Is the CCSD density matrix that of any state? Trans-azomethane (CH₃NNCH₃) with its C1–N1–N2–C2 dihedral at 120°, (8e, 8o)

The model geometry is C2h, with these bond lengths in Å: C1–N1, C2–N2 1.43; N1–N2 1.24; C1–H1, C1–H3, C2–H5, C2–H6 1.09; C1–H2, C2–H4 1.09. Angles: N2–N1–C1 115°, H2–C1–N1 113°, H1–C1–N1 108°. Dihedrals: H1–C1–N1–N2 122°, C2–N2–N1–C1 180°, N2–N1–C1–H2 0°. From there the two halves turn rigidly about N1–N2, until the dihedral C1–N1–N2–C2 is 120°. H is the Coulomb Hamiltonian of 8 electrons in the 8 natural orbitals of a ¹A CASSCF/6-31G solution, with 12 inner orbitals (6 a, 6 b) kept full. This finite model is defined by its integrals in double precision, and its lower bounds say nothing about the continuum.

Orbitals (C2 labels; main atomic weights):
1 (a): σ(C1–H2, C2–H4); C 2p 47%, H2/H4 1s 40%
2 (b): σ(C1–H2, C2–H4); C 2p 46%, H2/H4 1s 42%
3 (a): σ(N1–N2); N 2p 89%
4 (a): π(N1–N2); N 2p 96%
5 (b): π*(N1–N2); N 2p 94%
6 (b): σ*(N1–N2); N 2p 65%, N 2s 28%
7 (a): σ*(C1–H2, C2–H4); H2/H4 1s 53%, C 2p 30%
8 (b): σ*(C1–H2, C2–H4); H2/H4 1s 51%, C 2p 29%

The determinant Φ with occupations |22220000⟩ lies at −187.8982 hartree. E is H's lowest singlet eigenvalue, in millihartree (mEh) from there, and −E will be called the correlation energy. Which positivity conditions do the CCSD moments break, and does that take the CCSD energy below E?

Energy bounds are rounded outwards (lower ones down, upper ones up), and the Hartree–Fock, MP2, CCSD and CCSD(T) energies towards E. The bounds' gaps, and the percentages that follow, come from the printed numbers.

⟨H⟩ is linear in the one- and two-electron density matrices (the moments), so its minimum under conditions that every state obeys is a lower bound, here certified in interval arithmetic. The minimizing moments are called the optimum. With annihilators a, occupations n = a†a and their total N, ⟨B†B⟩ ≥ 0 for any linear combination B of monomials aa (D), a†a† (Q) or a†a (G). For aaa (T1) or a†aa (T2), the three-electron terms cancel in ⟨B†B + BB†⟩ ≥ 0. The moments are spin-invariant, and obey the sum rules ⟨X(N − 8)⟩ = ⟨XS_z⟩ = 0 for X = 1 or a†a.

Full CI (900 ¹A functions) gives a state Ψ with the leading weights |22220000⟩ 0.914, |22202000⟩ 0.051, |22111100⟩ 0.011, |11220011⟩ 0.0072, |22020200⟩ 0.0041, |20220020⟩ 0.0020. Ψ proves E ≤ −122.870 and is numerically exact, so a lower bound's gap to that is its own slack. MP2, CCSD (iterated from the CISD amplitudes) and CCSD(T) are floating-point values for the same H, on the restricted Hartree–Fock solution that Φ relaxes to. Its HOMO–LUMO gap is 0.64 hartree. In mEh from Φ, it lies at −0.017, MP2 at −94.895, CCSD at −122.268 and CCSD(T) at −122.286.

The CCSD moments are symmetrized matrix elements between its left (Λ) and right states. They obey the sum rules and give its energy, but since the two states differ, squares need not be positive. Like the optima, they are uncertified. In this selection, n with no arrow counts both spins, and S is an orbital's spin.
rounded mean of | Ψ | CCSD | DQG+T1+T2 | DQG
n₁ | 1.983 | 1.983 | 1.983 | 1.982
n₂ | 1.982 | 1.982 | 1.982 | 1.982
n₃ | 1.976 | 1.977 | 1.976 | 1.974
n₄ | 1.882 | 1.884 | 1.882 | 1.875
n₅ | 0.118 | 0.116 | 0.118 | 0.126
n₆ | 0.024 | 0.023 | 0.024 | 0.026
n₇, n₈ | 0.018 | 0.018 | 0.018 | 0.018
a†₅↑a†₅↓a₄↓a₄↑ | −0.221 | −0.220 | −0.221 | −0.230
a†₆↑a†₆↓a₃↓a₃↑ | −0.068 | −0.067 | −0.069 | −0.074
a†₇↑a†₇↓a₂↓a₂↑ | −0.047 | −0.047 | −0.047 | −0.046
S₄·S₅ | −0.008 | −0.008 | −0.008 | −0.006
S₃·S₆ | −0.007 | −0.007 | −0.007 | −0.007

An eigenvalue is the least value of a condition's mean square over B with coefficients of norm 1. For the CCSD moments:
condition | eigenvalue | its operator B
D | −0.00014 | 0.75 a₆↓a₆↑ − 0.60 a₅↓a₅↑ − 0.15 a₈↓a₆↑ + 0.15 a₈↑a₆↓ − 0.13 a₄↓a₄↑ + …
Q | −0.00014 | 0.77 a†₃↑a†₃↓ − 0.58 a†₄↑a†₄↓ − 0.13 a†₅↑a†₅↓ + 0.12 a†₁↑a†₃↓ − 0.12 a†₁↓a†₃↑ + …
G | −0.00014 | 0.59 a†₃↑a₆↑ − 0.59 a†₃↓a₆↓ + 0.34 a†₄↑a₅↑ − 0.34 a†₄↓a₅↓ − 0.12 a†₃↑a₈↑ + …
T1 | above −10⁻⁵ | –
T2 | −0.00044 | 0.50 n₅↓a₄↑ + 0.46 n₅↑a₄↑ − 0.32 n₄↓a₄↑ − 0.31 a†₄↓a₅↓a₅↑ − 0.29 a†₆↑a₅↑a₃↑ + …

CCSD violates D, for example on orbitals 4 [π(N1–N2)], 5 [π*(N1–N2)] and 6 [σ*(N1–N2)]. Take B₁ = a₄↓a₄↑, B₂ = a₅↓a₅↑ and B₃ = a₆↓a₆↑.
rounded mean of | Ψ | CCSD
B₁†B₁ = n₄↑n₄↓ | 0.93482 | 0.93569
B₂†B₂ = n₅↑n₅↓ | 0.05256 | 0.05172
B₃†B₃ = n₆↑n₆↓ | 0.00534 | 0.00495
B₁†B₂ = a†₄↑a†₄↓a₅↓a₅↑ | −0.22094 | −0.21987
B₁†B₃ = a†₄↑a†₄↓a₆↓a₆↑ | −0.01277 | −0.01263
B₂†B₃ = a†₅↑a†₅↓a₆↓a₆↑ | 0.00375 | 0.00380
For B = 3B₁ + 13B₂ − 2B₃, the last column gives ⟨B†B⟩ = 9×0.93569 + 169×0.05172 + 4×0.00495 − 78×0.21987 + 12×0.01263 − 52×0.00380 = −0.01421, against 0.04230 in Ψ.

CCSD violates Q, for example on orbitals 3 [σ(N1–N2)], 4 [π(N1–N2)] and 5 [π*(N1–N2)]. Take B₁ = a†₅↑a†₅↓, B₂ = a†₄↑a†₄↓ and B₃ = a†₃↑a†₃↓.
rounded mean of | Ψ | CCSD
B₁†B₁ = (1−n₅↑)(1−n₅↓) = 1 − n₅↑ − n₅↓ + n₅↑n₅↓ | 0.93491 | 0.93577
B₂†B₂ = (1−n₄↑)(1−n₄↓) = 1 − n₄↑ − n₄↓ + n₄↑n₄↓ | 0.05258 | 0.05174
B₃†B₃ = (1−n₃↑)(1−n₃↓) = 1 − n₃↑ − n₃↓ + n₃↑n₃↓ | 0.00550 | 0.00510
B₁†B₂ = a₅↓a₅↑a†₄↑a†₄↓ = a†₄↑a†₄↓a₅↓a₅↑ | −0.22094 | −0.21987
B₁†B₃ = a₅↓a₅↑a†₃↑a†₃↓ = a†₃↑a†₃↓a₅↓a₅↑ | −0.01224 | −0.01200
B₂†B₃ = a₄↓a₄↑a†₃↑a†₃↓ = a†₃↑a†₃↓a₄↓a₄↑ | 0.00369 | 0.00373
For B = 3B₁ + 13B₂ − 2B₃, the last column gives ⟨B†B⟩ = 9×0.93577 + 169×0.05174 + 4×0.00510 − 78×0.21987 + 12×0.01200 − 52×0.00373 = −0.01343, against 0.04389 in Ψ.

CCSD violates G, for example on orbitals 3 [σ(N1–N2)], 4 [π(N1–N2)], 5 [π*(N1–N2)] and 6 [σ*(N1–N2)]. Take B₁ = a†₅↑a₄↓, B₂ = a†₄↑a₅↓ and B₃ = a†₃↑a₆↓.
rounded mean of | Ψ | CCSD
B₁†B₁ = n₄↓(1−n₅↑) = n₄↓ − n₄↓n₅↑ | 0.935240 | 0.936133
B₂†B₂ = (1−n₄↑)n₅↓ = n₅↓ − n₄↑n₅↓ | 0.052946 | 0.052130
B₃†B₃ = (1−n₃↑)n₆↓ = n₆↓ − n₃↑n₆↓ | 0.005775 | 0.005408
B₁†B₂ = a†₄↓a₅↑a†₄↑a₅↓ = −a†₄↑a†₄↓a₅↓a₅↑ | 0.220936 | 0.219866
B₁†B₃ = a†₄↓a₅↑a†₃↑a₆↓ = −a†₃↑a†₄↓a₆↓a₅↑ | −0.022597 | −0.022829
B₂†B₃ = a†₅↓a₄↑a†₃↑a₆↓ = −a†₃↑a†₅↓a₆↓a₄↑ | −0.006718 | −0.006972
For B = 3B₁ − 13B₂ − 4B₃, the last column gives ⟨B†B⟩ = 9×0.936133 + 169×0.052130 + 16×0.005408 − 78×0.219866 + 24×0.022829 − 104×0.006972 = −0.005045, against 0.068082 in Ψ.

The lower bounds L are:
conditions | L | gap over −E | seconds
DQ | −388.720 | 216% | 0.1
DQG | −126.011 | 2.6% | 0.2
DQG+T1 | −124.079 | 0.98% | 0.5
DQG+T1+T2 | −123.006 | 0.11% | 4.2
Each comes with an identity ⟨H⟩ − L = a sum of squares, which holds for any moments that obey the sum rules. Split by condition, the certificates found give, in mEh:
certificate | moments | D | Q | G | T1 | T2 | rounding | ⟨H⟩ − L
DQ | Ψ | 135.203 | 130.646 | – | – | – | 0.001 | 265.850
DQ | CCSD | 135.607 | 130.845 | – | – | – | 0.000 | 266.452
DQG | Ψ | 0.358 | 0.116 | 2.666 | – | – | 0.001 | 3.141
DQG | CCSD | 0.338 | 0.084 | 3.321 | – | – | 0.000 | 3.743
DQG+T1 | Ψ | 0.121 | 0.142 | 0.796 | 0.149 | – | 0.001 | 1.209
DQG+T1 | CCSD | −0.059 | −0.049 | 1.790 | 0.128 | – | 0.001 | 1.811
DQG+T1+T2 | Ψ | 0.000 | 0.000 | 0.044 | 0.007 | 0.084 | 0.001 | 0.136
DQG+T1+T2 | CCSD | 0.000 | 0.000 | 0.150 | 0.006 | 0.582 | 0.000 | 0.738

CCSD is at least 0.602 mEh above E (about 0.49% of −E), although no state has its moments. CCSD(T) is at least 0.584 mEh above E (about 0.48% of −E). MP2 is at least 27.975 mEh above E (about 23% of −E).